Smearing bounds for a quantum plasma of three species

Point charges Z fill space on a rigid background of charge density −3/(4πr_s³), with Coulomb forces, in Hartree units. We bound the ground-state energy per particle, ε, at r_s = 0.05, 0.4, 3 and 10.

Species | Fixed share | Z | Mass | Statistics
A | 0.6 | 1 | 1 | Fermi, four flavours
B | 0.3 | 2 | 2 | Fermi, four flavours
C | 0.1 | 3 | 5 | Bose

Bounds are rounded outwards (lower ones down, upper ones up), and each species' trial energy is rounded up. Gaps come from the printed numbers.

Following Lieb and Narnhofer, smear each charge over a radius R, with a share Q(y) of it within yR. By Newton's theorem that lowers the repulsion, and with the self-energies Z²α/R added the electrostatic energy is positive. Here α = (1 + ∫₀¹Q²/y² dy)/2. The background costs ZβR²/(2r_s³) more, with β = ∫₀¹y² dQ. The best R = r_s∛(Zα/β) bounds the potential energy by −cZ^(5/3)/r_s, where c = (3/2)∛(α²β).

(a) The density ∝ (1 + 2y²)(1 − y)/y has Q = (15/8)y² − (5/4)y³ + (15/8)y⁴ − (3/2)y⁵, so Q²/y² = (225/64)y² − (75/16)y³ + (275/32)y⁴ − (165/16)y⁵ + (465/64)y⁶ − (45/8)y⁷ + (9/4)y⁸. Then 2α = 1 + 75/64 − 75/64 + 55/32 − 55/32 + 465/448 − 45/64 + 1/4 = 355/224, and β = 15/16 − 3/4 + 5/4 − 15/14 = 41/112. So ∛(α/β) = 1.294 and c ≤ 0.9189.

(b) The density ∝ (1 + 5y³) has Q = (2/7)y³ + (5/7)y⁶, so Q²/y² = (4/49)y⁴ + (20/49)y⁷ + (25/49)y¹⁰. Then 2α = 1 + 4/245 + 5/98 + 25/539 = 6003/5390, and β = 6/35 + 15/28 = 99/140. So ∛(α/β) = 0.9235 and c ≤ 0.9046.

(c) The density ∝ y(1 + y²)(1 − y²)² has Q = (30/7)y⁴ − (20/7)y⁶ − (15/7)y⁸ + (12/7)y¹⁰, so Q²/y² = (900/49)y⁶ − (1200/49)y⁸ − (500/49)y¹⁰ + (1320/49)y¹² − (255/49)y¹⁴ − (360/49)y¹⁶ + (144/49)y¹⁸. Then 2α = 1 + 900/343 − 400/147 − 500/539 + 1320/637 − 17/49 − 360/833 + 144/931 = 67630592/47528481, and β = 20/7 − 15/7 − 12/7 + 10/7 = 3/7. So ∛(α/β) = 1.184 and c ≤ 0.9014.

The uniform ball has α = β = 3/5 and c = 9/10, the best of these. Here ⟨Z^(5/3)⟩ = 0.6 + 0.3 × 3.1748 + 0.1 × 6.2403 = 2.1765, which one radius for all would raise to ∛(⟨Z²⟩²⟨Z⟩) = ∛(2.7² × 1.5) = 2.2196. Ideal Fermi seas bound the kinetic energy by (0.6 × 0.37789 + 0.3 × 0.11903)/r_s² = 0.26244/r_s². From above, fermions take the best of a Fermi sea, a polarized one and a polarized determinant of Gaussians on a bcc lattice while bosons take a Bogoliubov state or a bcc crystal of Gaussians. The species are either mixed but independent, or apart in neutral domains, and the table has each one's energy per particle.

r_s | 0.05 | 0.4 | 3 | 10
ε ≥, uniform balls of one radius | 65.02 | −3.354 | −0.6368 | −0.1972
ε ≥, (a) | 64.97 | −3.360 | −0.6376 | −0.1974
ε ≥, (b) | 65.59 | −3.282 | −0.6272 | −0.1943
ε ≥, (c) | 65.73 | −3.265 | −0.6249 | −0.1936
ε ≥, uniform balls with R ∝ ∛Z | 65.79 | −3.257 | −0.6238 | −0.1933
A mixed | 145.80 (sea) | 1.692 (sea) | −0.0473 (sea) | −0.0361 (crystal)
B mixed | 30.60 (sea) | −1.501 (polarized) | −0.5160 (crystal) | −0.1795 (crystal)
C mixed | −24.52 (Bogoliubov) | −6.119 (crystal) | −0.9897 (crystal) | −0.3104 (crystal)
ε ≤, mixed | 94.21 | −0.047 | −0.2821 | −0.1065
A apart | 271.16 (sea) | 3.442 (sea) | −0.0438 (sea) | −0.0425 (crystal)
B apart | 64.61 (sea) | −1.515 (sea) | −0.6598 (crystal) | −0.2369 (crystal)
C apart | −40.70 (Bogoliubov) | −9.375 (crystal) | −1.6399 (crystal) | −0.5222 (crystal)
ε ≤, apart | 178.01 | 0.674 | −0.3882 | −0.1487
best gap/(0.9⟨Z^(5/3)⟩/r_s) | 73% | 66% | 36% | 23%

With each species in its own neutral domain, the kinetic bound becomes 0.48342/r_s², so ε ≥ 154.19 at r_s = 0.05. That exceeds the upper bound, so there they don't separate in that way.